Delsarte–Yudin bounds for 87 particles on the sphere S² with the logarithmic repulsion −ln r

N = 87 classical particles lie on the unit sphere in ℝ³, and r is the chord between two. The energy E sums −ln r over all 3741 pairs, and E₀ is its minimum.

Bounds are rounded outwards (lower ones down, upper ones up). Gaps come from the printed bounds, and shares of the gap are rounded so that they add up.

With t = x·y = 1 − r²/2, a pair has f(t) = −½ ln(2 − 2t). The zonal polynomials of S² are P₁ = t, P₂ = (3t² − 1)/2, P₃ = (5t³ − 3t)/2, P₄ = (35t⁴ − 30t² + 3)/8, P₅ = (63t⁵ − 70t³ + 15t)/8, P₆ = (231t⁶ − 315t⁴ + 105t² − 5)/16, … By the addition theorem, each structure factor S_k = 1 + (2/87) Σ_pairs P_k(t) is a sum of squares. For h = Σ c_k P_k,
E = 3784.5 c₀ − 43.5 h(1) + Σ_pairs (f − h) + 43.5 Σ_(k≥1) c_k S_k,
so E₀ ≥ 3784.5 c₀ − 43.5 h(1) if h ≤ f and c₁, c₂, … ≥ 0.

Where should h touch f? The uniform moments are ⟨t^j⟩ = 0, 1/3, 0, 1/5, 0, 1/7, 0, 1/9, 0, … If S₁ to S_m vanished, a particle's 86 partners would have Σ t^j = 87⟨t^j⟩ − 1 = −1, 28, −1, 82/5, −1, 80/7, −1, 26/3, −1, … up to j = m. Rule m, the Gauss or Radau quadrature for these sums, puts w partners at each root t of a polynomial. As f's derivatives are nonnegative, its Hermite interpolant there is an h ≤ f. Each has c_k ≥ 0, and proves E₀ ≥ 43.5 Σ w f. The last column is the rule's own 1 + Σ w P_(m+1)(t), which no real configuration can make negative. The table skips some m, and its entries are calculated from the unrounded t and w.
m | polynomial | t (w) | f(t) | lower bound | S_(m+1)
1 | 86t + 1 | −0.012 (86) | −0.3524 | −1319 | −42
2 | (t + 1)(85t − 27) | −1 (21.49), 0.318 (64.51) | −0.6931, −0.1555 | −1085 | −46
3 | 83t² + 2t − 27 | −0.583 (42.97), 0.558 (43.03) | −0.5761, 0.06214 | −961 | −32
4 | (t + 1)(135t² − 50t − 27) | −1 (9.54), −0.299 (44.03), 0.669 (32.43) | −0.6931, −0.4773, 0.2066 | −910.6 | −34
5 | 130t³ + 5t² − 76t − 1 | −0.778 (23.85), −0.013 (38.17), 0.752 (23.99) | −0.6342, −0.3531, 0.3511 | −877.8 | −26
7 | 2485t⁴ + 140t³ − 2070t² − 60t + 201 | −0.863 (14.91), −0.350 (27.95), 0.320 (27.98), 0.836 (15.16) | −0.6577, −0.4965, −0.1534, 0.5577 | −849.1 | −22
11 | 3927t⁶ + 462t⁵ − 5145t⁴ − 420t³ + 1645t² + 70t − 75 | −0.934 (7.29), −0.669 (15.35), −0.255 (19.92), 0.212 (19.95), 0.627 (15.5), 0.901 (8) | −0.6764, −0.6026, −0.4602, −0.2274, 0.1470, 0.8080 | −832.81 | −16
15 | degree 8 | −0.963 (4.12), −0.810 (9.07), …, 0.451 (13.51), 0.727 (10.31), 0.916 (6.04) | −0.6838, −0.6431, …, −0.04711, 0.3025, 0.8946 | −830.511 | −4.8
16 | degree 9 | −1 (0.92), −0.923 (5.55), …, 0.464 (12.95), 0.731 (10.05), 0.917 (5.99) | −0.6931, −0.6736, …, −0.03507, 0.3093, 0.8969 | −830.477 | 3.8
At m = 17, the rule has a root outside (−1, 1). Rule 16 has S₁₈ = 19, S₁₉ = −4.6, S₂₀ = −5.2, S₂₁ = 0.95, S₂₂ = −0.52.

For an explicit h of degree 5, round the nodes to −0.8, −0.8, 0, 0, 0.8, 0.8 (doubled where h is tangent). Calculated unrounded and shown to 4 decimals, f's divided differences are
order 0: −0.6405, −0.6405, −0.3466, −0.3466, 0.4581, 0.4581
order 1: 0.2778, 0.3674, 0.5, 1.0059, 2.5
order 2: 0.112, 0.1658, 0.6324, 1.8676
order 3: 0.0673, 0.2916, 1.5441
order 4: 0.1402, 0.7828
order 5: 0.4016
h = −0.6405 + 0.2778(t + 0.8) + 0.112(t + 0.8)² + 0.0673(t + 0.8)²t + 0.1402(t + 0.8)²t² + 0.4016(t + 0.8)²t²(t − 0.8)
= −0.3466 + 0.5t + 0.1037t² + 0.0346t³ + 0.4615t⁴ + 0.4016t⁵
= −0.2197 + 0.6929 P₁ + 0.3329 P₂ + 0.1923 P₃ + 0.1055 P₄ + 0.051 P₅.
Here f − h = (t + 0.8)²t²(t − 0.8)² f⁽⁶⁾(ξ)/720 ≥ 0, h(1) = 1.155 and E₀ ≥ −882.

Rule 16 violates S₁₉ ≥ 0. Linear programs go further, with h ≤ f proved in interval arithmetic.
degree | k > 16 held at S_k ≈ 0 | nearest shells t (w) with w ≥ 0.01, uncertified | lower bound | next S_k ≤ −0.002 (k ≤ 42) | seconds
19 | 19 | 0.465 (12.91), 0.731 (10.04), 0.917 (5.98) | −830.475 | S₂₀ = −9.8 | 0.1
20 | 19, 20 | 0.468 (12.69), 0.732 (9.98), 0.917 (5.97) | −830.470 | S₂₁ = −9.4 | 0.1
21 | 19, 20, 21 | 0.475 (12.2), 0.733 (9.88), 0.917 (5.96) | −830.464 | S₂₂ = −10 | 0.1
22 | 19, 20, 21, 22 | 0.489 (10.82), 0.734 (9.72), 0.917 (5.95) | −830.456 | S₂₃ = −10 | 0.2
42 | 19, 20, 21, 22, 23, 24, 25, 26, 27, 28, 29, 33, 34, 38, 39, 40, 41, 42 | 0.686 (5.47), 0.761 (5.38), 0.918 (5.83) | −830.420 | – | 0.3

The best of 1000 numerical descents has, numerically, the point group C2, 44 kinds of site and the Delaunay coordinations 5 (×12), 6 (×75), with t from −0.994 to 0.931. Its verified energy gives −830.420 ≤ E₀ ≤ −830.251. Random positions average −722.6, so the correlation energy (the amount that the upper bound saves) is 107.7. Relative to the correlation energy, the gap is 454% at degree 1, 237% at 2, 121% at 3, 75% at 4, 44% at 5, 18% at 7, 2.4% at 11, 0.24% at 15, 0.21% at 16, 0.21% at 19, 0.20% at 20, 0.20% at 21, 0.19% at 22 and 0.16% at 42.

Of the remaining gap of 0.169, Σ (f − h) supplies 36.6% (all shares are uncertified, and from unrounded values). Here the trial's pairs are assigned to the relaxed optimum's nearest shell in t, for the first 7 of 18:
r | partners, relaxed | partners, trial | share of gap
0.406 | 5.83 | 5.86 | 33.9%
0.691 | 5.38 | 5.54 | 2.2%
0.793 | 5.47 | 5.54 | 0.2%
1.025 | 9.18 | 8.07 | 0.1%
1.121 | 3.09 | 3.7 | under 0.1%
1.172 | 2.29 | 3.24 | under 0.1%
1.315 | 8.82 | 6.71 | under 0.1%
The S_k supply 63.4%, with 24.7% from those that the next table leaves out. Forbidding P_k at degree 42 adds the last column to the relative gap. A 0 means zero within the solvers' tolerance.
k | c_k | relaxed S_k | trial S_k | share of gap | loss
1 | 0.733 | 0 | 0 | 0% | 1300%
2 | 0.389 | 0 | 1.4×10⁻⁶ | under 0.1% | 382%
13 | 0.00519 | 0 | 0.088 | 11.8% | 0.98%
14 | 0.00257 | 0 | 0.049 | 3.3% | 0.45%
15 | 0.00104 | 0 | 0.10 | 2.8% | 0.15%
16 | 0.000258 | 0 | 2.0 | 13.4% | 0.00028%
17 | 0 | 11 | 8.5 | 0% | 0
18 | 0 | 3.9 | 2.0 | 0% | 0
19 | 0.000150 | 0 | 0.89 | 3.5% | 0.023%
20 | 0.000290 | 0 | 0.52 | 3.9% | 0.027%

No slack term can exceed the gap, so a ground state has every r ≥ 0.18 (by interval bounds on the last f − h; the trial's least is 0.372) and S₁ ≤ 0.169/(43.5c₁) ≤ 0.0054, or |Σx| ≤ 0.69.